Dicke model of 2 + 5 + 1 qubits with a direct dipole coupling

Qubits with Pauli matrices X, Y, Z form groups of N = 2, 5 and 1, and Σₛ sums over group s. They couple to an untruncated mode through q = a + a† and yₛ = ΣₛXᵢ/√Nₛ. In units of a's quantum,
H = a†a + 0.125Σ₁Zᵢ + 0.5Σ₂Zᵢ + 0.75Σ₃Zᵢ + 0.2qy₁ + 0.4qy₂ + 0.5qy₃ − 0.1y₁y₂.
Enclose the ground energy E over all spin sectors, and ⟨q²⟩.

Bounds are rounded outwards (lower ones down, upper ones up), and product states' energies are rounded up. Gaps come from the printed numbers.

With |A|² = A†A, a†a = |a − a†|²/4 + q²/4 − 1/2, so the commuting coordinates x = (q, y₁, y₂, y₃) have the potential xᵀKx/4, with K = [1, 0.4, 0.8, 1; 0.4, 0, −0.2, 0; 0.8, −0.2, 0, 0; 1, 0, 0, 0]. The qubits' splittings are Δ = 0.25, 1, 1.5. If each group were an oscillator (Holstein–Primakoff), the squared frequencies would be the eigenvalues of diag(1, 0.25, 1, 1.5)(K + diag(0, 0.25, 1, 1.5)), so z⁴ − 4.3125z³ + 3.575625z² + 0.6745z − 0.212625 = 0 and z ≈ −0.288, 0.180, 1.33, 3.09. A negative root means that ⟨X⟩ = 0 is unstable at large N, so there is no estimate. A product state with ⟨X⟩ = 0.971, 0.743, 0.878, and each mode in its best Gaussian state, gives E ≤ −4.2195. Ritz's method on 468 permutation-symmetric states about ⟨X⟩ = 0 gives E ≤ −4.2793, a gain of C ≈ 0.0598.

From below, subtract |A|²/4 for one operator A on each mode and each qubit, as if the ground state were a Gaussian in x.
For a: A = (a − a†) + 0.88q + 0.67y₁ + 0.55y₂ + 0.62y₃. Its commutator leaves (0.88 − 1)/2 = −0.06.
For a qubit of group 1: A = −icY + 1.01(X − y₁/√2) + (0.1q + 0.47y₁ − 0.13y₂ − 0.08y₃)/√2. Its own X has the weight 1.01 + (0.47 − 1.01)/2 = 0.74, so c = 0.25/0.74 ≈ 0.33784 makes the commutator supply 0.125Z. In the sum over the group, Σ(X − y/√N)² = N − y² and its cross terms cancel, so the group costs 2(c² + 1.01²)/4 ≤ 0.5672.
For a qubit of group 2: A = −icY + 1.23(X − y₂/√5) + (0.32q − 0.5y₁ + 1.07y₂ − 0.14y₃)/√5. Its own X has the weight 1.23 + (1.07 − 1.23)/5 = 1.198, so c = 1/1.198 ≈ 0.83472, and the cost is 5(c² + 1.23²)/4 ≤ 2.7621.
For the single qubit: A = −icY + 0.3q − 0.27y₁ − 0.12y₂ + 1.66y₃, with c = 1.5/1.66. Adding 1.79²(y₃² − 1)/4 = 0 makes its cost (c² + 1.79²)/4 ≤ 1.0052.
Let W's rows be the linear forms in x that end each A. What is left of K is
K + diag(0, 1.01², 1.23², 1.79²) − WᵀW = [0.0232, 0.0044, 0.0226, 0.0092; 0.0044, 0.0274, −0.0048, 0.0004; 0.0226, −0.0048, 0.0342, −0.0024; 0.0092, 0.0004, −0.0024, 0.0381].
That is positive semidefinite, with the nonzero pivots 0.023, 0.027, 0.0091, 0.019, so E ≥ −0.06 − 0.5672 − 2.7621 − 1.0052 = −4.3945.

With more digits, and with parts of W left out:
restriction | lower bound | gap/C | time
no x in the mode's A (adiabatic) | −4.720 | 7.4 | 20 ms
W diagonal | −5.690 | 24 | 20 ms
no q in the qubits' A | −4.471 | 3.2 | 20 ms
no y in the mode's A | −4.688 | 6.8 | 20 ms
no restriction | −4.3733 | 1.6 | 20 ms

Re-optimized squares give H + 0.05q² ≥ −4.0469 and H − 0.05q² ≥ −4.92. Subtracting E ≤ −4.2793 and dividing shows 4.648 ≤ ⟨q²⟩ ≤ 12.814 in the ground state, where a's vacuum has 1.

With one thing changed, and C taken afresh in each row:
change | product state's ⟨X⟩ | its energy | oscillator estimate | E | gap/C
mode–qubit couplings × 0.25 | 0, 0, 0 | −3.500000 | −3.524528 | [−3.523914, −3.523821] | 0.0039
× 0.5 | 0, 0, 0 | −3.5000 | −3.5878 | [−3.5808, −3.5794] | 0.018
× 0.75 | 0.862, 0.429, 0.563 | −3.586 | unstable | [−3.756, −3.730] | 0.18
× 1.5 | 0.994, 0.939, 0.979 | −7.171 | unstable | [−7.272, −7.186] | 5.7
× 2 | 0.998, 0.98, 0.994 | −11.8715 | unstable | [−11.9377, −11.8772] | 11
each N × 4 | 0.971, 0.743, 0.878 | −16.878 | unstable | [−17.019, −16.928] | 1.8
each N × 20 | 0.971, 0.743, 0.878 | −84.391 | unstable | [−84.528, −84.440] | 1.8